Free energy of the two-species Widom–Rowlinson gas on a two-dimensional net with coordination 3, 4 and 6

The infinite net has sites A, B, C and D in each cell (x,y). The bonds are A–B, A–B(−1,0), A–D(0,−1), B–C, B–C(1,0), B–D, B–D(0,−1), C–D and their translates, where a bare letter means cell 0. Each site is empty (0, with n = 0) or holds a particle a or b (n = 1). cᵢⱼ is 1 for two particles of different species and otherwise 0. The Boltzmann weight has a factor (1 − cᵢⱼ) for each bond and (1/3)^nᵢ for each site. Z sums these weights on a box of N sites with free boundaries. Bound p = lim (ln Z)/N, which is −βf per site.

Bounds are rounded outwards (lower ones down, upper ones up). Gaps and percentages come from the printed numbers.

Give the states 0, a, b independent probabilities (3/5, 1/5, 1/5) on A and C; (1, 0, 0) on B and D, which breaks no exclusion. By Gibbs–Bogoliubov, p is at least any state's entropy plus its mean log weight, here 0.47514 + (1/5) ln(1/3), so p ≥ 0.2554.

Order the sites by y, then x, then letter, and write the weight as a product of one factor W per site, which depends on that site and on a few earlier ones, its shield. Summing over the last site turns its W into a number R(shield), and so on backwards, so each site multiplies Z by between min R and max R. Moving a positive factor from some sites in one W to their translates in another leaves p unchanged, and can make R more even. Each site is numbered 0, and its shield 1, 2, … is the first k of its list.
A: B(−1,0), D(0,−1), D(1,−1), D(2,−1), D(−1,0), D(3,−1), D(−2,0)
B: A, D(0,−1), D(1,−1), B(−1,0), D(2,−1), D(−1,0), D(3,−1)
C: B, B(−1,0), D(−1,0), D(−2,0), D(1,−1), D(2,−1), D(−3,0)
D: C, B, D(−1,0), D(−2,0), D(1,−1), D(2,−1), D(−3,0)
Shield states are listed up to permuting the species. States that break an exclusion within the shield cannot occur, and are left out.

With nothing moved, only the sites that interact with site 0 matter.
A: W = (1 − c₀₁)(1 − c₀₂) · (1/3)^n₀, so R(00) = 1 + 2×1/3 = 5/3, R(0a) = R(a0) = R(aa) = 1 + 1/3 = 4/3, R(ab) = 1.
B: With the exclusion already obeyed on 1–2, W = (1 − c₀₁)(1 − c₀₂) · (1/3)^n₀, so R(00) = 1 + 2×1/3 = 5/3, R(0a) = R(a0) = R(aa) = 1 + 1/3 = 4/3.
C: W = (1 − c₀₁)(1 − c₀₂) · (1/3)^n₀, so R(00) = 1 + 2×1/3 = 5/3, R(0a) = R(a0) = R(aa) = 1 + 1/3 = 4/3, R(ab) = 1.
D: With the exclusion already obeyed on 1–2, W = (1 − c₀₁)(1 − c₀₂) · (1/3)^n₀, so R(00) = 1 + 2×1/3 = 5/3, R(0a) = R(a0) = R(aa) = 1 + 1/3 = 4/3.
Hence 1 × 4/3 × 1 × 4/3 ≤ e^(4p) ≤ 5/3 × 5/3 × 5/3 × 5/3, and 0.143 ≤ p ≤ 0.511.

At k = 2, move factors from 2 of A to 0 of D; 1 of B to 0 of A; 2 of B to 0 of D; 2 of C to 0 of B; 2 of D to 0 of B; 1 of D to 0 of C; 1,2 of B to 0,2 of A and 1,2 of D to 0,1 of C.
A: W = (1 − c₀₁)(1 − c₀₂) · (1/3)^n₀ · (5/4)^n₂ · (5/6)^(n₀ − n₀n₂), so R(00) = 1 + 2×5/18 = 14/9, R(0a) = R(aa) = 5/4 + 5/12 = 5/3, R(a0) = 1 + 5/18 = 23/18, R(ab) = 5/4.
B: With the exclusion already obeyed on 1–2, W = (1 − c₀₁)(1 − c₀₂) · (1/3)^n₀ · (6/5)^(−n₀ + n₁ − n₁n₂ + n₂) · (4/5)^n₀, so R(00) = 1 + 2×2/9 = 13/9, R(0a) = R(a0) = R(aa) = 6/5 + 4/15 = 22/15.
C: W = (1 − c₀₁)(1 − c₀₂) · (1/3)^n₀ · (5/4)^n₂ · (5/6)^(n₀ − n₀n₁), so R(00) = 1 + 2×5/18 = 14/9, R(0a) = 5/4 + 25/72 = 115/72, R(a0) = 1 + 1/3 = 4/3, R(aa) = 5/4 + 5/12 = 5/3, R(ab) = 5/4.
D: With the exclusion already obeyed on 1–2, W = (1 − c₀₁)(1 − c₀₂) · (1/3)^n₀ · (4/5)^n₀ · (5/6)^(n₀ − n₁ + n₁n₂ − n₂), so R(00) = 1 + 2×2/9 = 13/9, R(0a) = R(a0) = R(aa) = 6/5 + 4/15 = 22/15.
Hence 5/4 × 13/9 × 5/4 × 13/9 ≤ e^(4p) ≤ 5/3 × 22/15 × 5/3 × 22/15, and 0.295 ≤ p ≤ 0.447.

At k = 3, move factors from 1 of A to 0 of B; 2 of A to 0 of D; 2 of C to 0 of B; 2 of D to 0 of B; 1 of D to 0 of C; 1,2 of A to 0,3 of B and 1,2 of D to 0,1 of C.
A: W = (1 − c₀₁)(1 − c₀₂) · (1/3)^n₀ · (5/4)^(n₁ − n₁n₂ + n₂) · (4/3)^c₁₂, and R = 1 + 2×1/3 = 5/3 always.
B: With the exclusion already obeyed on 1–2, W = (1 − c₀₁)(1 − c₀₂) · (1/3)^n₀ · (4/5)^(2n₀ − n₀n₃) · (3/4)^(c₀₃ + n₀), so R(000) = 1 + 2×4/25 = 33/25, R(00a) = 1 + 1/5 + 3/20 = 27/20, R(0a0) = R(a00) = R(aa0) = 1 + 4/25 = 29/25, R(0aa) = R(a0a) = R(aaa) = 1 + 1/5 = 6/5, R(0ab) = R(a0b) = R(aab) = 1 + 3/20 = 23/20.
C: With the exclusion already obeyed on 2–3, W = (1 − c₀₁)(1 − c₀₂) · (1/3)^n₀ · (4/3)^n₂ · (4/5)^(n₀ − n₀n₁), so R(000) = R(00a) = 1 + 2×4/15 = 23/15, R(0a0) = R(0aa) = 4/3 + 16/45 = 76/45, R(aa0) = R(aaa) = 4/3 + 4/9 = 16/9, and otherwise R = 4/3.
D: With the exclusion already obeyed on 1–2, W = (1 − c₀₁)(1 − c₀₂) · (1/3)^n₀ · (4/5)^(n₀ − n₁ + n₁n₂ − n₂), so R(000) = R(00a) = 1 + 2×4/15 = 23/15, and otherwise R = 19/12.
Hence 5/3 × 23/20 × 4/3 × 23/15 ≤ e^(4p) ≤ 5/3 × 27/20 × 16/9 × 19/12, and 0.341 ≤ p ≤ 0.462.

Next, arbitrary moved factors are optimized for each side separately, the lower one by a local search. The upper bound is then the Markov entropy decomposition, which replaces the entropy per site by that of a site given its shield. Gaps are relative to Δ ≈ 0.397, the midpoint of the best bounds.
k | shield states | p ≥ | p ≤ | gap/Δ | time
2 | 18 | 0.387 | 0.418 | 7.8% | 0.1 s
3 | 47 | 0.391 | 0.407 | 4.0% | 0.2 s
4 | 131 | 0.3965 | 0.3979 | 0.35% | 0.2 s
5 | 362 | 0.39687 | 0.39737 | 0.13% | 0.5 s
6 | 1,037 | 0.397070 | 0.397144 | 0.019% | 2 s
7 | 3,107 | 0.397091 | 0.397121 | 0.0076% | 20 s

The Bethe approximation, 0.3955, lies 0.40% of Δ below the best lower bound. At k = 5, the upper bound is 0.511 with nothing moved, 0.4374 with one-site factors, 0.39759 with pairs and 0.39737 with triples, as with all factors.

The local distribution that attains the k = 7 upper bound has, uncertified, ⟨nᵢ⟩ = 0.272, against 0.200 in the product state. With the weight (1/3)^(nᵢ) changed to w^(nᵢ), the bounds on p are these.
w | product state ≥ | k = 5 ≥ | k = 5 ≤
1/8 | 0.111 | 0.191467 | 0.191500
1/5 | 0.168 | 0.27541 | 0.27555
1/4 | 0.202 | 0.32432 | 0.32456
1/3 | 0.255 | 0.39687 | 0.39737
2/5 | 0.293 | 0.44873 | 0.44950
1/2 | 0.346 | 0.5186 | 0.5201
2/3 | 0.423 | 0.6198 | 0.6225